# Bounds from the two-particle reduced Hamiltonian: 5 electrons in 6 orbitals of VF⁻ with its V–F bond stretched to 2.40 Å

VF⁻, with its V–F bond stretched from 1.84 to 2.40 Å. It lies along z. We keep 5 electrons in 6 localized ROHF/def2-SVP orbitals of the quartet, and freeze the other 28. Filled in the mean field: 1 = s(V). Half filled: 2 = dyz(V), 3 = dxy(V), 4 = d(V). Empty: 5 = dxz(V), 6 = d′(V).

H = Σ h_pq E_pq + ½ Σ (pq|rs) (E_pq E_rs − δ_qr E_ps), where E_pq = a†_p↑ a_q↑ + a†_p↓ a_q↓. It is defined by these rounded integrals, in units of 10 millihartree, with h_pq = h_qp and (pq|rs) = (qp|rs) = (rs|pq). Any others are zero.
h11 = −116, h22 = −221, h33 = −221, h44 = −220, h55 = −213, h66 = −213, h14 = 4, h16 = 5, h46 = 1
(11|11) = 23, (11|22) = 29, (11|33) = 29, (11|44) = 29, (11|55) = 29, (11|66) = 29, (22|22) = 75, (22|33) = 69, (22|44) = 68, (22|55) = 66, (22|66) = 68, (33|33) = 74, (33|44) = 69, (33|55) = 66, (33|66) = 66, (44|44) = 74, (44|55) = 68, (44|66) = 65, (55|55) = 68, (55|66) = 62, (66|66) = 68
(12|12) = 1, (13|13) = 1, (14|14) = 1, (15|15) = 1, (16|16) = 1, (23|23) = 3, (24|24) = 3, (25|25) = 3, (26|26) = 2, (34|34) = 3, (35|35) = 3, (36|36) = 2, (45|45) = 2, (46|46) = 3, (56|56) = 3
(22|14) = −1, (22|16) = −2, (22|46) = 1, (33|14) = −1, (33|16) = −2, (33|46) = −2, (44|14) = −2, (44|16) = −1, (55|14) = −1, (55|16) = −1, (55|46) = 1, (66|14) = −1, (66|16) = −2
(23|56) = 1, (24|35) = 1, (25|34) = −1, (25|36) = −1, (34|36) = 1

Proved bounds are rounded outwards, and the gaps between them come from the printed numbers. Means, estimates and other approximate numbers below are rounded one at a time, so a list of them can miss its exact total in the last digit, and one that shows as zero may just be small. The bounds and gains that are used to compare choices come from unrounded coefficients, so a proof with rounded ones can differ from them. Choices that are combined are tuned again together, so their gains do not simply add.

The aim is to bound the lowest energy E of 5 electrons from below, with a proof that diagonalizes only a two-particle matrix.

## A trial state

H is small enough to diagonalize numerically, so we use the ground state and its energy to choose a short trial state, allowing up to nine configurations and 36 determinants in all. For an upper bound, mix these configurations, where |2↑↑↑00⟩ means a†_1↑ a†_1↓ a†_2↑ a†_3↑ a†_4↑ acting on the vacuum, and so on:
φ1 = |2↑↑↑00⟩
φ2 = |2↑↑00↑⟩
The determinant |2↑↑↑00⟩ has the energy −2·116 − 221 − 221 − 220 + 23 + 2·29 + 2·29 + 2·29 + 69 + 68 + 69 − 1 − 1 − 1 − 3 − 3 − 3 = −503. By the Slater–Condon rules, the lower triangle of ⟨φi|H + 503|φj⟩ is
φ1: 0
φ2: −1, 6
Take ψ = 10 φ1 + 2 φ2. Then ⟨ψ|H + 503|ψ⟩ = −16 and ⟨ψ|ψ⟩ = 104, so E ≤ −503 − 16/104 ≤ −503.15.

## Putting every pair in the lowest pair state

Each of N particles belongs to N − 1 pairs, so H is the sum over all pairs of M/(N − 1), where M = h(1) + h(2) + (N − 1) v(1, 2) is Coleman's reduced Hamiltonian for two particles, and v is the repulsion. If M's lowest eigenvalue is m, then M − m is a sum of projectors on pair states, each of which contributes the square of an operator that removes a pair. There are N(N − 1)/2 pairs, so E ≥ N m/2.

Write s12 for the singlet pair state of orbitals 1 and 2, t12 for their triplets, and so on. The diagonal of M is 2 h_pp + (N − 1)(pp|pp) for s_pp, and h_pp + h_qq + (N − 1)((pp|qq) ± (pq|pq)) for s_pq and t_pq. All eigenvalues below include the off-diagonal elements too, and were bounded in exact arithmetic.

With N = 5 electrons, the diagonal is
s11 −140, s12 −217, s13 −217, s14 −216, s15 −209, s16 −209, s22 −142, s23 −154, s24 −157, s25 −158, s26 −154, s33 −146, s34 −153, s35 −158, s36 −162, s44 −144, s45 −153, s46 −161, s55 −154, s56 −166, s66 −154
t12 −225, t13 −225, t14 −224, t15 −217, t16 −217, t23 −178, t24 −181, t25 −182, t26 −170, t34 −177, t35 −182, t36 −178, t45 −169, t46 −185, t56 −190
Its lowest singlet and triplet eigenvalues are at least −217.17 and −225.21, so E ≥ −2.5·225.21 = −563.025.

The same can be done with the 7 holes. The completely filled state has the energy 1158. Holes repel each other as electrons do, and their one-particle matrix is minus the Fock matrix of that state, h′_pq = −h_pq − Σ_r (2 (pq|rr) − (pr|rq)):
h′11 = −192, h′22 = −442, h′33 = −439, h′44 = −440, h′55 = −425, h′66 = −424, h′14 = 6, h′16 = 9

With N = 7 holes, the diagonal is
s11 −246, s12 −454, s13 −451, s14 −452, s15 −437, s16 −436, s22 −434, s23 −449, s24 −456, s25 −453, s26 −446, s33 −434, s34 −447, s35 −450, s36 −455, s44 −436, s45 −445, s46 −456, s55 −442, s56 −459, s66 −440
t12 −466, t13 −463, t14 −464, t15 −449, t16 −448, t23 −485, t24 −492, t25 −489, t26 −470, t34 −483, t35 −486, t36 −479, t45 −469, t46 −492, t56 −495
Its lowest singlet and triplet eigenvalues are at least −465.47 and −499.25, so E ≥ 1158 − 3.5·499.25 = −589.375.

Electrons do better, so go on with electrons. The bound is still about 59.9 below the upper bound.

## Limits on how the pairs can be distributed

From now on let s12 and t12 also stand for the mean numbers of electron pairs in those states, and n1 for the mean number of electrons in orbital 1. Counting pairs gives 4 n1 = 2 s11 + Σ_q (s1q + t1q), over q ≠ 1. The bound lets all 10 pairs sit in one state, which fermions can't do. None of these quantities can be negative:
- 4 − Σ s, summed over all singlet states, which is half the excess of the total spin squared over its least value.
- 1 − n_p + s_pp, 2 − n_p − n_q + 2 s_pq and 6 − 3 n_p − 3 n_q + 2 t_pq, from squaring the operators that add a pair of electrons (the Q condition).
- n_p − 2 s_pp, n_p + s_pq − t_pq and 3 n_p − 3 s_pq − t_pq, from squaring the operators that flip a spin in p, or move a particle from p to q without or with a spin matrix (the G condition).
Subtracting any positive multiples of them from H only lowers it, and changes only the diagonal of M and a constant. Subtracting x s_pq or x t_pq lowers that element by 4x, and subtracting x n_p lowers each element by x for each of its particles in p.

Optimizing all 103 quantities together shows that they could raise the bound to about −513.60 (computed, not proved), and we look for a short proof that comes close to that. We add a few quantities at a time, and stop when the rest would close little of the gap to the upper bound.

## Round 1

The bound so far would be reached by about these numbers of pairs, after sharing out any under 0.1 among the rest:
t13 = 10
They imply n ≈ (2.50, 0.00, 2.50, 0.00, 0.00, 0.00), against (2.00, 1.00, 1.00, 0.96, 0.00, 0.04) in ψ. That puts more than two electrons in orbitals 1 and 3. By itself a quantity can help only if it is negative for these numbers, and it can be used most heavily if it is nearly zero in ψ. Each table has a selection of the quantities not yet subtracted. Of those that are clearly negative, it has up to seven that are most negative compared with their effect on M, and any with Σ s. Of those that are clearly positive, it has the one that is smallest in ψ. The last column is what each quantity would add alone, with the best multiples (computed, not proved).

| quantity | for these numbers | in ψ | gain |
| --- | --- | --- | --- |
| 1 − n1 + s11 | −1.50 | 0.00 | 38.2 |
| n1 − 2 s11 | 2.50 | 0.00 | 0.0 |
| 1 − n3 + s33 | −1.50 | 0.00 | 0.1 |
| 2 − n1 − n3 + 2 s13 | −3.00 | 0.00 | 0.6 |
| n1 + s13 − t13 | −7.50 | 1.00 | 0.1 |
| 3 n1 − 3 s13 − t13 | −2.50 | 3.00 | 0.0 |
| n3 + s13 − t13 | −7.50 | 0.00 | 0.1 |
| 3 n3 − 3 s13 − t13 | −2.50 | 0.00 | 0.1 |

Optimizing these together, and leaving out those that add little, leads us to subtract
41.4(1 − n1 + s11) + 6.4(n1 − 2 s11)

This leaves the constant 41.4 to pay, and the diagonal of M becomes
s11 −184.4, s12 −182, s13 −182, s14 −181, s15 −174, s16 −174, s22 −142, s23 −154, s24 −157, s25 −158, s26 −154, s33 −146, s34 −153, s35 −158, s36 −162, s44 −144, s45 −153, s46 −161, s55 −154, s56 −166, s66 −154
t12 −190, t13 −190, t14 −189, t15 −182, t16 −182, t23 −178, t24 −181, t25 −182, t26 −170, t34 −177, t35 −182, t36 −178, t45 −169, t46 −185, t56 −190
Its lowest singlet and triplet eigenvalues are at least −191.54 and −191.69, so E ≥ −2.5·191.69 − 41.4 = −520.625.

## Round 2

The bound so far would be reached by about these numbers of pairs, after sharing out any under 0.1 among the rest:
s11 = 1.01, s14 = 0.3, s16 = 0.15, t13 = 5.58, t34 = 0.92, t36 = 1.79, t56 = 0.25
They imply n ≈ (2.01, 0.00, 2.07, 0.31, 0.06, 0.55).

| quantity | for these numbers | in ψ | gain |
| --- | --- | --- | --- |
| 1 − n2 + s22 | 1.00 | 0.00 | 0.0 |
| 1 − n3 + s33 | −1.07 | 0.00 | 0.7 |
| 2 − n1 − n3 + 2 s13 | −2.09 | 0.00 | 1.5 |
| n1 + s13 − t13 | −3.57 | 1.00 | 0.9 |
| n3 + s13 − t13 | −3.51 | 0.00 | 1.5 |
| 6 − 3 n1 − 3 n4 + 2 t14 | −0.95 | 0.00 | 0.4 |
| 6 − 3 n1 − 3 n6 + 2 t16 | −1.68 | 0.00 | 2.6 |
| n6 + s36 − t36 | −1.24 | 0.00 | 0.3 |

Optimizing these together with the ones subtracted earlier, and leaving out those that add little, leads us to subtract, in all,
35.7(1 − n1 + s11) + 3.2(n1 − 2 s11) + 1.2(2 − n1 − n3 + 2 s13) + 1.6(6 − 3 n1 − 3 n6 + 2 t16)

This leaves the constant 47.7 to pay, and the diagonal of M becomes
s11 −180.2, s12 −178.5, s13 −186.9, s14 −177.5, s15 −170.5, s16 −165.7, s22 −142, s23 −152.8, s24 −157, s25 −158, s26 −149.2, s33 −143.6, s34 −151.8, s35 −156.8, s36 −156, s44 −144, s45 −153, s46 −156.2, s55 −154, s56 −161.2, s66 −144.4
t12 −186.5, t13 −185.3, t14 −185.5, t15 −178.5, t16 −186.5, t23 −176.8, t24 −181, t25 −182, t26 −165.2, t34 −175.8, t35 −180.8, t36 −172, t45 −169, t46 −180.2, t56 −185.2
Its lowest singlet and triplet eigenvalues are at least −187.2 and −187.25, so E ≥ −2.5·187.25 − 47.7 = −515.825.

## Round 3

The bound so far would be reached by about these numbers of pairs, after sharing out any under 0.1 among the rest:
s11 = 1.02, s13 = 0.9, s14 = 0.4, t13 = 3.34, t14 = 0.37, t16 = 1.03, t34 = 1.42, t36 = 1.52
They imply n ≈ (2.02, 0.00, 1.80, 0.55, 0.00, 0.64).

| quantity | for these numbers | in ψ | gain |
| --- | --- | --- | --- |
| 1 − n2 + s22 | 1.00 | 0.00 | 0.0 |
| 1 − n3 + s33 | −0.80 | 0.00 | 0.0 |
| n1 + s13 − t13 | −0.42 | 1.00 | 0.0 |
| n3 + s13 − t13 | −0.65 | 0.00 | 0.0 |
| 6 − 3 n1 − 3 n4 + 2 t14 | −0.96 | 0.00 | 0.0 |
| 2 − n1 − n6 + 2 s16 | −0.66 | 0.00 | 0.4 |
| n4 + s34 − t34 | −0.87 | 0.00 | 0.0 |
| n6 + s36 − t36 | −0.88 | 0.00 | 0.0 |

Optimizing these together with the ones subtracted earlier would add only about 0.46, so we stop short of what all the quantities together give.

## Where the slack is

As we saw, all the quantities together give about −513.60. They only change the diagonal of M. The full D, Q and G conditions, whose squares also mix different orbitals, would give about −503.46 with the same limit on the spin (both computed, not proved).

The lower bound is at most 12.68 below the upper bound. Evaluating each nonnegative part in ψ shows where that slack lies.

| part | slack |
| --- | --- |
| 35.7(1 − n1 + s11) | 0.00 |
| 3.2(n1 − 2 s11) | 0.00 |
| 1.2(2 − n1 − n3 + 2 s13) | 0.00 |
| 1.6(6 − 3 n1 − 3 n6 + 2 t16) | 0.00 |
| the pairs above the lowest eigenvalue of M | 12.67 |
| rounding of the total and of the rows above | 0.01 |

## Result

So, rounding outwards, −515.83 ≤ E ≤ −503.15 is proved for this Hamiltonian. The window is 12.68 wide (about 127 millihartree). Diagonalizing in floating point gives E ≈ −503.27, which isn't part of the proof.

# The same method for 8 electrons in 6 orbitals of the molecule CN=C(C)NC

The molecule C₄H₁₀N₂ (SMILES CN=C(C)NC, with its heavy atoms numbered from the left). Bond lengths in Å: C1–N2 1.44; N2–C3 1.27. We keep 8 electrons in 6 delocalized RHF/6-31G orbitals, named by their main parts, and freeze the other 40. Filled in the mean field: 1 = σ(C1–N2), 2 = p(N5) + π(N2–C3), 3 = σ(C1–N2) − sp(N2), 4 = p(N5) − π(N2–C3). Empty: 5 = π*(N2–C3), 6 = σ*(C1–N2). Only the repulsion integrals that round to at least 30 millihartree in size are kept, and the mean field of the others is included in h.

H = Σ h_pq E_pq + ½ Σ (pq|rs) (E_pq E_rs − δ_qr E_ps), where E_pq = a†_p↑ a_q↑ + a†_p↓ a_q↓. It is defined by these rounded integrals, in units of 10 millihartree, with h_pq = h_qp and (pq|rs) = (qp|rs) = (rs|pq). Any others are zero.
h11 = −391, h22 = −282, h33 = −356, h44 = −297, h55 = −275, h66 = −274, h13 = 6, h16 = 56, h24 = 46, h25 = −20, h36 = 21, h45 = 45
(11|11) = 73, (11|22) = 28, (11|33) = 54, (11|44) = 38, (11|55) = 40, (11|66) = 66, (22|22) = 44, (22|33) = 32, (22|44) = 40, (22|55) = 41, (22|66) = 27, (33|33) = 66, (33|44) = 41, (33|55) = 42, (33|66) = 50, (44|44) = 43, (44|55) = 41, (44|66) = 36, (55|55) = 51, (55|66) = 37, (66|66) = 67
(13|13) = 7, (14|14) = 3, (15|15) = 3, (16|16) = 15, (24|24) = 15, (25|25) = 8, (36|36) = 5, (45|45) = 10
(11|16) = −9, (11|24) = −13, (11|25) = 5, (11|45) = −14, (22|16) = −5, (22|24) = 5, (22|36) = −3, (22|45) = 5, (33|13) = −6, (33|16) = −11, (33|24) = −13, (33|25) = 5, (33|36) = −5, (33|45) = −13, (44|16) = −8, (44|25) = 4, (44|36) = −3, (55|16) = −8, (55|24) = −7, (55|25) = −4, (55|36) = −4, (66|13) = 4, (66|16) = −4, (66|24) = −12, (66|25) = 5, (66|45) = −12
(13|16) = 4, (14|15) = −3, (16|24) = 4, (16|36) = 5, (16|45) = 5, (24|25) = 3, (24|45) = 9, (25|45) = −4

The aim is to bound the lowest energy E of 8 electrons from below, with a proof that diagonalizes only a two-particle matrix.

## A trial state

H is small enough to diagonalize numerically, so we use the ground state and its energy to choose a short trial state, allowing up to nine configurations and 36 determinants in all. For an upper bound, mix these configurations, where |2↑2↓20⟩ means a†_1↑ a†_1↓ a†_2↑ a†_3↑ a†_3↓ a†_4↓ a†_5↑ a†_5↓ acting on the vacuum, and so on:
φ1 = |222200⟩
φ2 = |222020⟩
φ3 = |022202⟩
φ4 = |2↑2↓20⟩ − |2↓2↑20⟩
φ5 = |202220⟩
φ6 = |↑22↑↓↓⟩ − |↑22↓↑↓⟩ − |↓22↑↓↑⟩ + |↓22↓↑↑⟩
φ7 = |↑2↓202⟩ − |↓2↑202⟩
φ8 = |220202⟩
The determinant |222200⟩ has the energy −2·391 − 2·282 − 2·356 − 2·297 + 73 + 44 + 66 + 43 + 4·28 + 4·54 + 4·38 + 4·32 + 4·40 + 4·41 − 2·7 − 2·3 − 2·15 = −1544. By the Slater–Condon rules, the lower triangle of ⟨φi|H + 1544|φj⟩ is
φ1: 0
φ2: 10, 82
φ3: 15, 0, 210
φ4: 8, −22, 0, 222
φ5: 8, 15, 0, −32, 117
φ6: 20, 20, 20, 0, 0, 640
φ7: −10, 0, 6, 0, 0, 0, 350
φ8: 5, 0, 7, 0, 0, 0, 18, 157
Take ψ = 100 φ1 − 11 φ2 − 7 φ3 − 5 φ4 − 7 φ5 − 2 φ6 + 3 φ7 − 3 φ8. Then ⟨ψ|H + 1544|ψ⟩ = −41774 and ⟨ψ|ψ⟩ = 10312, so E ≤ −1544 − 41774/10312 ≤ −1548.05.

## Putting every pair in the lowest pair state

All eigenvalues below include the off-diagonal elements too, and were bounded in exact arithmetic.

With N = 8 electrons, the diagonal is
s11 −271, s12 −477, s13 −320, s14 −401, s15 −365, s16 −98, s22 −256, s23 −414, s24 −194, s25 −214, s26 −367, s33 −250, s34 −366, s35 −337, s36 −245, s44 −293, s45 −215, s46 −319, s55 −193, s56 −290, s66 −79
t12 −477, t13 −418, t14 −443, t15 −407, t16 −308, t23 −414, t24 −404, t25 −326, t26 −367, t34 −366, t35 −337, t36 −315, t45 −355, t46 −319, t56 −290
Its lowest singlet and triplet eigenvalues are at least −518.66 and −524.4, so E ≥ −4·524.4 = −2097.6.

The same can be done with the 4 holes. The completely filled state has the energy −1086. Holes repel each other as electrons do, and their one-particle matrix is minus the Fock matrix of that state, h′_pq = −h_pq − Σ_r (2 (pq|rr) − (pr|rq)):
h′11 = −106, h′22 = −75, h′33 = −136, h′44 = −110, h′55 = −157, h′66 = −205, h′13 = −3, h′16 = 21, h′24 = 35, h′25 = −5, h′36 = 8, h′45 = 23

With N = 4 holes, the diagonal is
s11 7, s12 −97, s13 −59, s14 −93, s15 −134, s16 −68, s22 −18, s23 −115, s24 −20, s25 −85, s26 −199, s33 −74, s34 −123, s35 −167, s36 −176, s44 −91, s45 −114, s46 −207, s55 −161, s56 −251, s66 −209
t12 −97, t13 −101, t14 −111, t15 −152, t16 −158, t23 −115, t24 −110, t25 −133, t26 −199, t34 −123, t35 −167, t36 −206, t45 −174, t46 −207, t56 −251
Its lowest singlet and triplet eigenvalues are at least −257.21 and −257.28, so E ≥ −1086 − 2·257.28 = −1600.56.

Holes do better, so go on with holes. The bound is still about 52.5 below the upper bound.

## Limits on how the pairs can be distributed

From now on let s12 and t12 also stand for the mean numbers of hole pairs in those states, and n1 for the mean number of holes in orbital 1. Counting pairs gives 3 n1 = 2 s11 + Σ_q (s1q + t1q), over q ≠ 1. The bound lets all 6 pairs sit in one state, which fermions can't do. None of these quantities can be negative:
- 3 − Σ s, summed over all singlet states, which is half the excess of the total spin squared over its least value.
- 1 − n_p + s_pp, 2 − n_p − n_q + 2 s_pq and 6 − 3 n_p − 3 n_q + 2 t_pq, from squaring the operators that add a pair of holes (the D condition).
- n_p − 2 s_pp, n_p + s_pq − t_pq and 3 n_p − 3 s_pq − t_pq, from squaring the operators that flip a spin in p, or move a particle from p to q without or with a spin matrix (the G condition).
Subtracting x s_pq or x t_pq lowers that element by 3x, and subtracting x n_p lowers each element by x for each of its particles in p.

Optimizing all 103 quantities together shows that they could raise the bound to about −1569.05 (computed, not proved), and we look for a short proof that comes close to that.

## Round 1

The bound so far would be reached by about these numbers of pairs, after sharing out any under 0.1 among the rest:
t26 = 0.12, t46 = 0.37, t56 = 5.51
They imply n ≈ (0.00, 0.04, 0.00, 0.12, 1.84, 2.00), against (0.01, 0.01, 0.00, 0.03, 1.96, 1.98) in ψ. The last column is what each quantity would add alone, with the best multiples (computed, not proved).

| quantity | for these numbers | in ψ | gain |
| --- | --- | --- | --- |
| 3 − Σ s | 3.00 | 0.00 | 0.0 |
| 1 − n5 + s55 | −0.84 | 0.02 | 23.7 |
| 1 − n6 + s66 | −1.00 | 0.01 | 16.8 |
| 2 − n4 − n6 + 2 s46 | −0.12 | 0.02 | 0.0 |
| n4 + s46 − t46 | −0.25 | 0.00 | 0.0 |
| 2 − n5 − n6 + 2 s56 | −1.84 | 0.00 | 0.0 |
| n5 + s56 − t56 | −3.67 | 0.02 | 0.0 |
| n6 + s56 − t56 | −3.51 | 0.04 | 0.0 |

Optimizing these together, and leaving out those that add little, leads us to subtract
39.1(1 − n5 + s55)

This leaves the constant 39.1 to pay, and the diagonal of M becomes
s11 7, s12 −97, s13 −59, s14 −93, s15 −94.9, s16 −68, s22 −18, s23 −115, s24 −20, s25 −45.9, s26 −199, s33 −74, s34 −123, s35 −127.9, s36 −176, s44 −91, s45 −74.9, s46 −207, s55 −200.1, s56 −211.9, s66 −209
t12 −97, t13 −101, t14 −111, t15 −112.9, t16 −158, t23 −115, t24 −110, t25 −93.9, t26 −199, t34 −123, t35 −127.9, t36 −206, t45 −134.9, t46 −207, t56 −211.9
Its lowest singlet and triplet eigenvalues are at least −225.89 and −225.89, so E ≥ −1086 − 2·225.89 − 39.1 = −1576.88.

## Round 2

The bound so far would be reached by about these numbers of pairs, after sharing out any under 0.1 among the rest:
s55 = 0.17, s66 = 0.52, t26 = 0.28, t46 = 1.82, t56 = 3.21
They imply n ≈ (0.00, 0.09, 0.00, 0.61, 1.18, 2.12).

| quantity | for these numbers | in ψ | gain |
| --- | --- | --- | --- |
| 3 − Σ s | 2.31 | 0.00 | 0.0 |
| 1 − n6 + s66 | −0.60 | 0.01 | 0.6 |
| 6 − 3 n1 − 3 n6 + 2 t16 | −0.35 | 0.01 | 0.0 |
| 2 − n4 − n6 + 2 s46 | −0.72 | 0.02 | 0.0 |
| n4 + s46 − t46 | −1.21 | 0.00 | 0.0 |
| 2 − n5 − n6 + 2 s56 | −1.30 | 0.00 | 0.0 |
| n5 + s56 − t56 | −2.03 | 0.02 | 0.0 |
| n6 + s56 − t56 | −1.09 | 0.04 | 0.0 |

Optimizing these together with the ones subtracted earlier, and leaving out those that add little, leads us to subtract, in all,
31.4(1 − n6 + s66) + 10(6 − 3 n1 − 3 n6 + 2 t16)

This leaves the constant 91.4 to pay, and the diagonal of M becomes
s11 67, s12 −67, s13 −29, s14 −63, s15 −104, s16 23.4, s22 −18, s23 −115, s24 −20, s25 −85, s26 −137.6, s33 −74, s34 −123, s35 −167, s36 −114.6, s44 −91, s45 −114, s46 −145.6, s55 −161, s56 −189.6, s66 −180.4
t12 −67, t13 −71, t14 −81, t15 −122, t16 −126.6, t23 −115, t24 −110, t25 −133, t26 −137.6, t34 −123, t35 −167, t36 −144.6, t45 −174, t46 −145.6, t56 −189.6
Its lowest singlet and triplet eigenvalues are at least −196.6 and −196.57, so E ≥ −1086 − 2·196.6 − 91.4 = −1570.6.

## Where the slack is

As we saw, all the quantities together give about −1569.05. They only change the diagonal of M. The full D, Q and G conditions, whose squares also mix different orbitals, would give about −1548.35 with the same limit on the spin (both computed, not proved).

The lower bound is at most 22.55 below the upper bound.

| part | slack |
| --- | --- |
| 31.4(1 − n6 + s66) | 0.23 |
| 10(6 − 3 n1 − 3 n6 + 2 t16) | 0.10 |
| the pairs above the lowest eigenvalue of M | 22.21 |
| rounding of the total and of the rows above | 0.01 |

## Result

So −1570.60 ≤ E ≤ −1548.05 is proved for this Hamiltonian. The window is 22.55 wide (about 226 millihartree). Diagonalizing in floating point gives E ≈ −1548.22, which isn't part of the proof.